A wire network of eight cells at flux 1/8 per square

· · 1 ·
2 3 4 ·
5 6 7 8

Equal digits mark the unit squares of one cell, and thin wires follow the cells' outlines. With f = 1/8 flux quanta per square, bound the lowest eigenvalue λ of (−i d/ds − a)², where a is the vector potential along a wire and junctions are Kirchhoff. In a superconductor, λ sets the Little–Parks shift of Tc.

Bounds are rounded outwards (lower ones down, upper ones up). Percentages come from the printed bounds.

From the picture's lower left corner, the junctions are at A(1, 2), B(2, 2), C(3, 2), D(0, 1), E(1, 1), F(2, 1), G(3, 1), H(1, 0), I(2, 0), J(3, 0). A ring of length P whose flux is δ from an integer costs at least (2πδ/P)². Share out each wire's kinetic energy among rings:

cells enclosed | wires | P | flux | level | share | share×level ≥
1 | BC BC′ | 4 | 1/8 | π²/256 | 2/5 | 0.0154
5 | DE DH EH | 4 | 1/8 | π²/256 | 1/5 | 0.0077
8 | GJ GJ′ | 4 | 1/8 | π²/256 | 2/5 | 0.0154
1, 4 | BC′ BF CG FG | 6 | 1/4 | π²/144 | 1/10 | 0.0068
2, 3 | AB AD BF DE EF | 6 | 1/4 | π²/144 | 1/10 | 0.0068
7, 8 | FG FI GJ′ IJ | 6 | 1/4 | π²/144 | 1/10 | 0.0068
2, 3, 5 | AB AD BF DH EF EH | 8 | 3/8 | 9π²/1024 | 1/10 | 0.0086
2, 5, 6 | AD AE DH EF FI HI | 8 | 3/8 | 9π²/1024 | 1/5 | 0.0173
1, 2, 3, 4 | AB AD BC′ CG DE EF FG | 10 | 1/2 | π²/100 | 1/5 | 0.0197
1, 4, 7, 8 | BC′ BF CG FI GJ′ IJ | 10 | 1/2 | π²/100 | 3/10 | 0.0296
2, 3, 5, 6 | AB AD BF DH FI HI | 8 | 1/2 | π²/64 | 1/10 | 0.0154
2, 3, 6, 7 | AB AD BF DE EH FG GJ HI IJ | 10 | 1/2 | π²/100 | 1/10 | 0.0098
3, 4, 5, 6 | AB AE BC CG DE DH FG FI HI | 10 | 1/2 | π²/100 | 1/10 | 0.0098
3, 4, 6, 7 | AB AE BC CG EH GJ HI IJ | 8 | 1/2 | π²/64 | 3/10 | 0.0462
5, 6, 7, 8 | DE DH EF FG GJ′ HI IJ | 10 | 1/2 | π²/100 | 1/5 | 0.0197

No wire's shares may exceed 1 in all, and each wire collects share×level from every ring through it. The phase θ is for later.

wire | cells beside it | ℓ | θ = 2πf∫x dy | share used | cost per probability
AB | 3 | 1 | 0 | 1 | 0.0068 + 0.0086 + 0.0197 + 0.0154 + 0.0098 + 0.0098 + 0.0462 = 0.1163
AD | 2 | 2 | 0 | 4/5 | 0.0068 + 0.0086 + 0.0173 + 0.0197 + 0.0154 + 0.0098 = 0.0776
AE | 2, 3 | 1 | −π/4 | 3/5 | 0.0173 + 0.0098 + 0.0462 = 0.0733
BC | 1, 4 | 1 | 0 | 4/5 | 0.0154 + 0.0098 + 0.0462 = 0.0714
BC′ | 1 | 3 | −π/4 | 1 | 0.0154 + 0.0068 + 0.0197 + 0.0296 = 0.0715
BF | 3, 4 | 1 | −π/2 | 4/5 | 0.0068 + 0.0068 + 0.0086 + 0.0296 + 0.0154 + 0.0098 = 0.0770
CG | 4 | 1 | −3π/4 | 1 | 0.0068 + 0.0197 + 0.0296 + 0.0098 + 0.0462 = 0.1121
DE | 2, 5 | 1 | 0 | 9/10 | 0.0077 + 0.0068 + 0.0197 + 0.0098 + 0.0098 + 0.0197 = 0.0735
DH | 5 | 2 | 0 | 9/10 | 0.0077 + 0.0086 + 0.0173 + 0.0154 + 0.0098 + 0.0197 = 0.0785
EF | 3, 6 | 1 | 0 | 4/5 | 0.0068 + 0.0086 + 0.0173 + 0.0197 + 0.0197 = 0.0721
EH | 5, 6 | 1 | −π/4 | 7/10 | 0.0077 + 0.0086 + 0.0098 + 0.0462 = 0.0723
FG | 4, 7 | 1 | 0 | 4/5 | 0.0068 + 0.0068 + 0.0197 + 0.0098 + 0.0098 + 0.0197 = 0.0726
FI | 6, 7 | 1 | −π/2 | 4/5 | 0.0068 + 0.0173 + 0.0296 + 0.0154 + 0.0098 = 0.0789
GJ | 7, 8 | 1 | −3π/4 | 4/5 | 0.0154 + 0.0098 + 0.0462 = 0.0714
GJ′ | 8 | 3 | −π | 1 | 0.0154 + 0.0068 + 0.0296 + 0.0197 = 0.0715
HI | 6 | 1 | 0 | 1 | 0.0173 + 0.0154 + 0.0098 + 0.0098 + 0.0462 + 0.0197 = 0.1182
IJ | 7 | 1 | 0 | 1 | 0.0068 + 0.0296 + 0.0098 + 0.0462 + 0.0197 = 0.1121

The cheapest wire bounds the whole, so λ ≥ 0.0714, set by BC and GJ. From above, London's trial state has constant modulus. If its phase winds (0, 0, 0, 0, 0, 0, 0, 0) times around the cells, its loop currents 2πj obey Kirchhoff's equations, with lengths as resistances and winding − flux as the source:

4j₁ − j₄ = −1/8
4j₂ − j₃ − j₅ = −1/8
−j₂ + 4j₃ − j₄ − j₆ = −1/8
−j₁ − j₃ + 4j₄ − j₇ = −1/8
−j₂ + 4j₅ − j₆ = −1/8
−j₃ − j₅ + 4j₆ − j₇ = −1/8
−j₄ − j₆ + 4j₇ − j₈ = −1/8
−j₇ + 4j₈ = −1/8

Thus j = (−33, −45, −59, −56, −45, −59, −56, −33)/608, and Σj×(right side) = 193/2432. Times 4π², over the total length 23, this gives λ ≤ 0.1363. The windings (0, 0, 0, 0, 0, 1, 0, 0) give the next-lowest value, 0.3628.

Solving on each wire gives an exact count. The levels below k² number Σ⌊kℓ/π⌋ plus the negative pivots of the Hermitian matrix with diagonal Σ cot kℓ and off-diagonals −Σexp(iθ)/sin kℓ.

Here every kℓ is below π, so only the pivots count.

k | pivots, A to J | count
0.362 | 6.41, 7.21, 3.90, 4.46, 6.30, 6.95, 4.49, 2.97, 2.96, 0.0015 | 0
0.3621 | 6.41, 7.20, 3.90, 4.45, 6.30, 6.95, 4.49, 2.97, 2.95, −0.0032 | 1

The count gives 0.131044 ≤ λ ≤ 0.131117. The rings reach 54% of that upper bound, and London's exceeds it by 4.0%.

The three methods at this and other fields:

flux f | rings' bound, best shares | λ | London's bound | windings
1/16 | 0.0187 | 0.0337 to 0.0338 | 0.0341 | (0, 0, 0, 0, 0, 0, 0, 0)
1/8 | 0.0739 | 0.131044 to 0.131117 | 0.137 | (0, 0, 0, 0, 0, 0, 0, 0)
3/16 | 0.109 | 0.235 to 0.236 | 0.307 | (0, 0, 0, 0, 0, 0, 0, 0)
1/4 | 0.190 | 0.324 to 0.325 | 0.439 | (0, 0, 0, 0, 0, 1, 0, 0)
3/8 | 0.184 | 0.457 to 0.458 | 0.581 | (0, 0, 0, 1, 0, 1, 0, 0)
1/2 | 0.308 | 0.453 to 0.454 | 0.565 | (0, 1, 0, 1, 0, 1, 0, 1)